A donor in a parabolic wire

The confinement has ω_x = 2 and ω_y = 2. In effective atomic units and without spin, H = ½p² + 2x² + 2y² − 1/r. Enclose E, the lowest level with L_z = m = 0 and odd parity under z → −z, in the 3D continuum.

Bounds, including intermediate ones, are rounded outwards (lower ones down, upper ones up). Gaps and percentages come from the printed numbers.

Expanded, H = H₀ − 1/r with H₀ = ½p² + 2ρ², where ρ² = x² + y². Its transverse frequency is 2. Its spectrum in the sector starts at E₀ = 2.

Dropping the harmonic terms leaves the Coulomb level n = 2, so E ≥ −1/8. Giving 0.16p² to the attraction puts its level n = 2 at −0.125/0.32. Then H₀ − 0.16p² starts at 2·√0.68 ≥ 1.6492. Together, E ≥ 1.2585. From above, the trial function r e^(−λr) with nℓ = 2p has ⟨H⟩ = 0.5λ² − 0.5λ + 6/λ², and λ = 2 gives E ≤ 2.5.

To prove E ≥ ε, show that H − ε has no negative eigenvalue. For a share t of the kinetic energy, write H − ε = [t(p² + λ²)/2 − 1/r] + W. The bracket is diagonal in the Sturmians, which are Coulomb functions with the common exponent λ and ⟨1/r⟩ = 1. Its entries are tλn − 1, with n = radial nodes + ℓ + 1, so only the first few are negative. If W ≥ 0, then W ≥ WP(PWP)⁻¹PW for any projector P (Aronszajn), and with P on a few Sturmians that leaves a finite matrix. For one function φ, with w = ⟨s, Wφ⟩ on each Sturmian s, the determinant changes sign, so that one negative eigenvalue is lifted, if ⟨φ, Wφ⟩ + Σw²/(tλn − 1) < 0. Sturmians left out of a table have w = 0.

Take t = 0.18, λ = 2.2 and ε = 1.37. Then H₀ − 0.09p² starts at 2·√0.82 ≥ 1.8110. That is at least ε + tλ²/2 = 1.8056, so W ≥ 0. For the single Sturmian φ with nℓ = 2p,
  Wφ = [3.608/r − 3.79 + 2ρ²]φ.
The table has each operator's element between s and φ at λ = 1. By scaling, w is their sum with the weights −3.79/2.2 ≈ −1.72273 and 2/2.2³ ≈ 0.187829, plus 3.608 for s = φ.
s (nℓ) | overlap | ρ² | w | tλn − 1 | w²/(tλn − 1)
2p | 2 | 6 | 1.290 | −0.208 | −8.000
3p | −1 | −9 | 0.03227 | 0.188 | 0.0055
4p | 0 | 9√10/5 | 1.069 | 0.584 | 1.957
4f | 0 | −12√10/5 | −1.426 | 0.584 | 3.482
5p | 0 | −3√5/5 | −0.2520 | 0.98 | 0.06480
5f | 0 | 6√5/5 | 0.5040 | 0.98 | 0.2592
The last column and ⟨φ, Wφ⟩ = 1.290 add up to −0.94 < 0. That lifts the bracket's only negative entry, so E ≥ 1.37.

Now P takes all Sturmians with n ≤ N. The upper bound is Rayleigh–Ritz's in the same shells, with its own λ, and both are checked in interval arithmetic.
N | functions | λ | t | lower | upper | gap/binding | seconds, given λ
2 | 1 | 2.3 | 0.17 | 1.37 | 2.50 | 3.4 | 0.008
3 | 2 | 1.8 | 0.21 | 1.43 | 2.33 | 2.7 | 0.008
4 | 4 | 2.5 | 0.12 | 1.48 | 1.92 | 1.3 | 0.008
6 | 9 | 3 | 0.08 | 1.55 | 1.77 | 0.66 | 0.008
8 | 16 | 3 | 0.072 | 1.597 | 1.711 | 0.34 | 0.009
11 | 30 | 3 | 0.066 | 1.628 | 1.685 | 0.17 | 0.01
15 | 56 | 3 | 0.063 | 1.652 | 1.6693 | 0.052 | 0.01
21 | 110 | 4 | 0.037 | 1.6616 | 1.66492 | 0.0099 | 0.02
29 | 210 | 4 | 0.037 | 1.66407 | 1.664343 | 8.1e-4 | 0.07
41 | 420 | 4 | 0.037 | 1.6642968 | 1.66430494 | 2.4e-5 | 0.2
52 | 676 | 5 | 0.0248 | 1.66430401 | 1.66430429 | 8.3e-7 | 2
The binding energy obeys 0.33569571 ≤ E₀ − E ≤ 0.33569599, and relative gaps use its lower end. The earlier lower bounds fall short of the best upper one by 533% (free atom), 121% (shared kinetic energy) and 88% (one-function projection).

Keeping only the lowest angular momenta, at N = 29 and the same λ, with t searched afresh:
max ℓ | its weight in ψ at N = 52 (uncertified) | lower | upper
1 | 0.6073 | 1.34 | 2.28
3 | 0.2513 | 1.48 | 1.88
5 | 0.0900 | 1.56 | 1.756
7 | 0.0322 | 1.601 | 1.707
9 | 0.0118 | 1.624 | 1.685

The best Ritz function's moments (uncertified), with the first trial's in brackets, are ⟨1/r⟩ ≈ 0.564 (1.00), ⟨ρ²⟩ ≈ 0.487 (0.750) and ⟨z²⟩ ≈ 5.84 (1.13).

Varying a factor on the confining frequencies:
factor | E₀ | binding at least | at most
0.3 | 0.6 | 0.26976 | 0.26979
0.7 | 1.4 | 0.31625 | 0.31626
1 | 2 | 0.33569 | 0.33570
1.4 | 2.8 | 0.35356 | 0.35363

The sector's lowest level of H + gρ² is concave in g, and its slope is the mean ⟨ρ²⟩. So the chords between lower bounds at ±g and E ≤ 1.66430429 enclose that mean.
g | lower at g | lower at −g | mean ≥ | ≤
0.6 | 1.93761686 | 1.34729985 | 0.455 | 0.529
0.06 | 1.69328569 | 1.63489735 | 0.4830 | 0.4902
0.006 | 1.66722099 | 1.66138274 | 0.48611 | 0.48693